Ground-state bootstrap of a loop of three Josephson junctions

Superconducting islands 1 and 2 and the ground, 0, are joined by the junctions 1–0 (area 0.75), 1–2 (flux phase π) and 2–0 (two pairs at a time). A junction of the default area, 1, has capacitance C and Josephson energy 0.5, in units of e²/2C. H = 4nᵀc⁻¹n + V, where c is the capacitance matrix in units of C, nⱼ = −i ∂/∂φⱼ counts Cooper pairs, with no cut-off, and
  V = −0.375 cos φ₁ + 0.5 cos(φ₁ − φ₂) − 0.5 cos 2φ₂.
Bound the ground energy E₀ on both sides.

Bounds, including derived ones, are rounded outwards (lower ones down, upper ones up). Gaps and growth factors come from the printed numbers, and keep two significant digits.

Here c = [1.75, −1; −1, 2], so the charging energy is 3.2n₁² + 3.2n₁n₂ + 2.8n₂². The ground state is invariant under (φ₁, φ₂) → (−φ₁, −φ₂). For an angle θ, write i[H, θ] = 2κm with [θ, m] = i, and V′ = i[m, V]. The stationarity of m sin tθ is the recursion 2κt⟨m cos tθ m⟩ = ⟨V′ sin tθ⟩ − ½κt³⟨cos tθ⟩. For instance, at t = 1:
  θ = φ₁: κ = 3.2, m = n₁ + 0.5n₂, V′ = 0.375 sin φ₁ − 0.25 sin(φ₁ − φ₂) + 0.5 sin 2φ₂
    ⟨m cos θ m⟩ = (15 − 128⟨cos φ₁⟩ − 10⟨cos φ₂⟩ − 15⟨cos 2φ₁⟩ + 10⟨cos(2φ₁ − φ₂)⟩ − 20⟨cos(φ₁ + 2φ₂)⟩ + 20⟨cos(φ₁ − 2φ₂)⟩)/512
  θ = φ₁ − φ₂: κ = 2.8, m = (4n₁ − 3n₂)/7, V′ = (3 sin φ₁ − 7 sin(φ₁ − φ₂) − 6 sin 2φ₂)/14
    ⟨m cos θ m⟩ = (−35 + 15⟨cos φ₂⟩ + 30⟨cos(φ₁ + φ₂)⟩ − 196⟨cos(φ₁ − φ₂)⟩ − 15⟨cos(2φ₁ − φ₂)⟩ + 35⟨cos(2φ₁ − 2φ₂)⟩ − 30⟨cos(φ₁ − 3φ₂)⟩)/784
  θ = 2φ₂: κ = 11.2, m = (4n₁ + 7n₂)/14, V′ = (3 sin φ₁ + 3 sin(φ₁ − φ₂) + 14 sin 2φ₂)/28
    ⟨m cos θ m⟩ = (70 − 15⟨cos(φ₁ + φ₂)⟩ − 1568⟨cos 2φ₂⟩ − 15⟨cos(φ₁ + 2φ₂)⟩ + 15⟨cos(φ₁ − 2φ₂)⟩ + 15⟨cos(φ₁ − 3φ₂)⟩ − 70⟨cos 4φ₂⟩)/6272

For a real periodic F, H is the local energy ε = (H exp F)/exp F plus a positive form in the operators ∂ⱼ − ∂ⱼF. Take
  F = 0.11 cos φ₁ − 0.16 cos(φ₁ − φ₂) + 0.05 cos 2φ₂
  ∂₁F = −0.11 sin φ₁ + 0.16 sin(φ₁ − φ₂)
  ∂₂F = −0.16 sin(φ₁ − φ₂) − 0.1 sin 2φ₂
  ε = −0.0692 − 0.023 cos φ₁ + 0.02816 cos φ₂ + 0.01936 cos 2φ₁ + 0.0192 cos(φ₁ + φ₂) + 0.052 cos(φ₁ − φ₂) + 0.06 cos 2φ₂ − 0.02816 cos(2φ₁ − φ₂) + 0.0176 cos(φ₁ + 2φ₂) − 0.0176 cos(φ₁ − 2φ₂) + 0.03584 cos(2φ₁ − 2φ₂) − 0.0192 cos(φ₁ − 3φ₂) + 0.014 cos 4φ₂
A sum of squares proves ε ≥ −0.2, so E₀ ≥ −0.2.

At level L, an operator O combines products of up to L of V's exponentials, and of up to L − 1 with one nⱼ. Every state has ⟨O†O⟩ ≥ 0, and the ground state is stationary and has ⟨O†[H, O]⟩ ≥ 0 too. The least and greatest ⟨H⟩ that they allow bound E₀, by exactly checked semidefinite duals. The gap is from the lower bound to the best trial energy, relative to the energy gained from V, −E₀ ≈ 0.0774.

L | operators | lower, from ⟨O†O⟩ alone | lower | upper | gap | seconds
1 | 9 | −0.1986 | −0.1015 | none | 0.31 | 0.08
2 | 39 | −0.07792 | −0.0774570 | 2.1924 | 9.8×10⁻⁵ | 0.6
3 | 103 | −0.07745012 | −0.0774494087 | 1.0416 | 1.3×10⁻⁹ | 18

Trial states give E₀ ≤ −0.0336 (a product state) and E₀ ≤ −0.0774494086 (all |nⱼ| ≤ 15). The bootstrap's upper bound can't pass about 0.61, the ground energy with n shifted by (1/3, 1/3), whose commutators are the same. With constraints left out at level 2:

restriction | lower | distance from the best trial energy grows by
⟨O†[H, O]⟩ ≥ 0 only at level 1, stationarity kept | −0.07780 | ×46
no product of two exponentials | −0.0795 | ×270
no new operator uses φ₁ | −0.0785 | ×140
no new operator uses φ₁ − φ₂ | −0.0801 | ×350
no new operator uses 2φ₂ | −0.07835 | ×120

The constraints bound other means too. The last two columns are uncertified.

mean of | certified at level 2, with ⟨H⟩ ≤ the trial energy | an optimum of ⟨O†O⟩ ≥ 0 at level 1 | product state
cos φ₁ | [0.11760, 0.11830] | 0.30 | 0.12
cos(φ₁ − φ₂) | [−0.17579, −0.17503] | −0.34 | −0.0029
cos 2φ₂ | [0.04495, 0.04516] | 0.16 | 0.045
n₁² | [0.02217, 0.02232] | 0.041 | 0.0072
n₁n₂ | [−0.01548, −0.01535] | −0.025 | 0 within 10⁻⁴
n₂² | [0.01962, 0.01978] | 0.042 | 0.0043

O = −0.1 sin φ₁ − sin(φ₁ − φ₂) has zero mean, ⟨O[H, O]⟩ ≤ 1.426 and ⟨O²⟩ ≥ 0.496, so E₁ − E₀ ≤ 2.875 (diagonalization gives 2.451). Second-order perturbation theory gives −0.077776, which is provably too low.